A lower bound worked in full for HSiCl⁺, (3e, 3o)

The model geometry is Cs, with these bond lengths in Å: Si–Cl 1.97; Si–H 1.51. Angle: H–Si–Cl 116°. H is the Coulomb Hamiltonian of 3 electrons in the 3 natural orbitals of a ²A′ CASSCF/cc-pVDZ solution, with 14 inner orbitals (12 a′, 2 a″) kept full.

Orbitals (Cs labels; main atomic weights; outer means beyond the valence shells):
1 (a″): Cl 3pπ
2 (a′): on Si; Si 3p 54%, Si 3s 30%
3 (a″): partly outer

With E_pq = Σ_σ a†_pσ a_qσ, and leaving out the constant energy of the nuclei and inner orbitals, H = Σ h_pq E_pq + ½ Σ (pq|rs)(E_pq E_rs − δ_qr E_ps). The integrals below, rounded to whole millihartrees (mEh), define this finite model, whose lower bounds say nothing about the continuum. Those not related to them by permutation symmetry are zero.
h₁₁ = −1459, h₂₂ = −1146, h₃₃ = −936, h₁₃ = −67
(11|11) = 487, (22|22) = 432, (33|33) = 392, (11|22) = 241, (11|33) = 400, (22|33) = 283
(12|12) = 4, (13|13) = 86, (23|23) = 14
(11|13) = 90, (12|23) = −4, (13|22) = −29, (13|33) = 42

Enclose its lowest doublet energy E by a trial state and a certificate short enough to check.

Energy bounds are rounded outwards (lower ones down, upper ones up), and floors on eigenvalues and the certificate's constant are rounded down. Gaps come from the printed energies.

The determinant Φ with occupations |210⟩ has E₀ = 2h₁₁ + h₂₂ + (11|11) + 2(11|22) − (12|12) = −3099. These orthogonal functions have its spin:
E₃₁²Φ/2, with coupling to Φ (13|13) = 86, lies −2h₁₁ + 2h₃₃ − (11|11) + (33|33) − 2(11|22) + 2(22|33) + (12|12) − (23|23) = 1025 above it
On Φ and these, H − E₀ has the lower triangle [0; 86, 1025]. The coefficients 1, −0.08 give E ≤ −3099 − 7.2/1.0064 ≤ −3106.15. Full CI, which is numerically exact, gives E ≤ −3106.233, so the correlation energy E₀ − E is 7.233 mEh.

On 3 electrons, H is a sum over pairs of K = (h + h′)/2 + v, where h and h′ act on the pair's two electrons and v is their repulsion. A doublet has on average 1.5 singlet and 1.5 triplet pairs. Each costs at least K's lowest eigenvalue for its spin (the D condition). The normalized pair 11 has 2×(−1459)/2 + 487 = −972.0, and 12 has (−1459 − 1146)/2 + 241 ± 4. Here are K's blocks, as rounded lower triangles, each with a floor on its eigenvalues that was proved by exact elimination.
Singlet 11, 13, 22, 33: [−972.0; 79.9, −711.5; 4.0, −5.7, −714.0; 86.0, 12.0, 14.0, −544.0] ≥ −1008.4
Singlet 12, 23: [−1057.5; −66.5, −744.0] ≥ −1071.1
Triplet 12, 23: [−1065.5; 58.5, −772.0] ≥ −1076.8
Triplet 13: −883.5
So E ≥ −1.5×1071.1 − 1.5×1076.8 ≥ −3221.9, a gap of 1599% of the correlation energy.

Holes give the Q condition. The full shell has the Fock elements F₁₁ = −1459 + 487 + 2×241 − 4 + 2×400 − 86 = 220, F₂₂ = −1146 + 432 + 2×241 − 4 + 2×283 − 14 = 316, F₃₃ = −936 + 392 + 2×400 − 86 + 2×283 − 14 = 722 and F₁₃ = 11, and the energy tr(h + F) = −2283. Its 3 holes have −F for h and the same repulsion, and form 1.5 singlet and 1.5 triplet pairs.
Singlet 11, 13, 22, 33: [267.0; 119.5, 15.0; 4.0, −5.7, 116.0; 86.0, 51.6, 14.0, −330.0] ≥ −346.1
Singlet 12, 23: [−23.0; −38.5, −222.0] ≥ −229.2
Triplet 12, 23: [−31.0; 30.5, −250.0] ≥ −254.2
Triplet 13: −157.0
So E ≥ −2283 − 1.5×346.1 − 1.5×254.2 ≥ −3183.5, a gap of 1068%.

Subtracting squares first does better. Let γ_pq = ⟨E_pq⟩ and Γ_pq,rs = Σ_στ ⟨a†_pσ a†_qτ a_sτ a_rσ⟩ = Γ_qp,sr = Γ_rs,pq in a real state, so that ⟨H⟩ = Σ h_pq γ_pq + ½ Σ (pr|qs) Γ_pq,rs. ‖B‖² is ⟨B†B⟩ summed over any spin components, P†_pq = a†_p↑a†_q↓ + a†_q↑a†_p↓ (one term if p = q), and σ_pq = a†_p σ a_q with Pauli's matrices.
s₁ = ‖P†₁₁ + 0.5P†₁₃ + 0.08P†₃₃‖² = 1.5064 − 1.25γ₁₁ − 0.2564γ₃₃ − 1.08γ₁₃ + 0.5Γ₁₁,₁₁ + 0.25Γ₁₃,₁₃ + 0.25Γ₁₃,₃₁ + 0.0032Γ₃₃,₃₃ + Γ₁₁,₁₃ + 0.08Γ₁₁,₃₃ + 0.08Γ₁₃,₃₃
s₂ = ‖σ₁₃ − 0.08σ₃₁ + 0.02σ₂₂‖² = 0.0192γ₁₁ + 0.0012γ₂₂ + 3γ₃₃ − 2.0128Γ₁₃,₁₃ − 1.0064Γ₁₃,₃₁ − 0.0012Γ₂₂,₂₂ + 0.48Γ₁₁,₃₃ − 0.0736Γ₁₂,₂₃ − 0.0368Γ₁₂,₃₂

In ⟨H⟩ − 220.4s₁ − 118.4s₂, these coefficients change:
constant: −1.5064×220.4 ≥ −332.02
γ₁₁: −1459 + 1.25×220.4 − 0.0192×118.4 ≈ −1185.77
γ₂₂: −1146 − 0.0012×118.4 ≈ −1146.14
γ₃₃: −936 + 0.2564×220.4 − 3×118.4 ≈ −1234.69
γ₁₃: −134 + 1.08×220.4 ≈ 104.03
Γ₁₁,₁₁: 243.5 − 0.5×220.4 = 133.3
Γ₁₃,₁₃: 400 − 0.25×220.4 + 2.0128×118.4 ≈ 583.22
Γ₁₃,₃₁: 86 − 0.25×220.4 + 1.0064×118.4 ≈ 150.06
Γ₂₂,₂₂: 216 + 0.0012×118.4 ≈ 216.14
Γ₃₃,₃₃: 196 − 0.0032×220.4 ≈ 195.29
Γ₁₁,₁₃: 180 − 220.4 = −40.4
Γ₁₁,₃₃: 86 − 0.08×220.4 − 0.48×118.4 ≈ 11.54
Γ₁₂,₂₃: −8 + 0.0736×118.4 ≈ 0.71
Γ₁₂,₃₂: −58 + 0.0368×118.4 ≈ −53.64
Γ₁₃,₃₃: 84 − 0.08×220.4 ≈ 66.37
Sharing each, unrounded, among its equal moments gives new integrals, and a new K.
Singlet 11, 13, 22, 33: [−919.17; 8.21, −476.96; 4.00, −5.66, −713.86; 11.54, 83.71, 14.00, −844.10] ≥ −920.98
Singlet 12, 23: [−920.96; −0.46, −893.42] ≥ −920.97
Triplet 12, 23: [−928.96; 1.17, −921.42] ≥ −929.14
Triplet 13: at least −777.08
So E ≥ −332.02 − 1.5×920.98 − 1.5×929.14 = −3107.20, a gap of 13%, and with the short trial state −3107.20 ≤ E ≤ −3106.15.

What each square buys, with the weights optimized afresh each time:
square | E ≥ with those up to it | E ≥ with all but it
s₁ | −3112.0 | −3221.7
s₂ | −3107.2 | −3112.0

A semidefinite program over all squares of aa, a†a† and a†a (DQG) certifies −3106.311 (a gap of 1.1%, in 0.02 s). Adding T1 and T2′, the sums of two squares of cubic operators whose three-electron terms cancel, gives −3106.234 (exact but for rounding).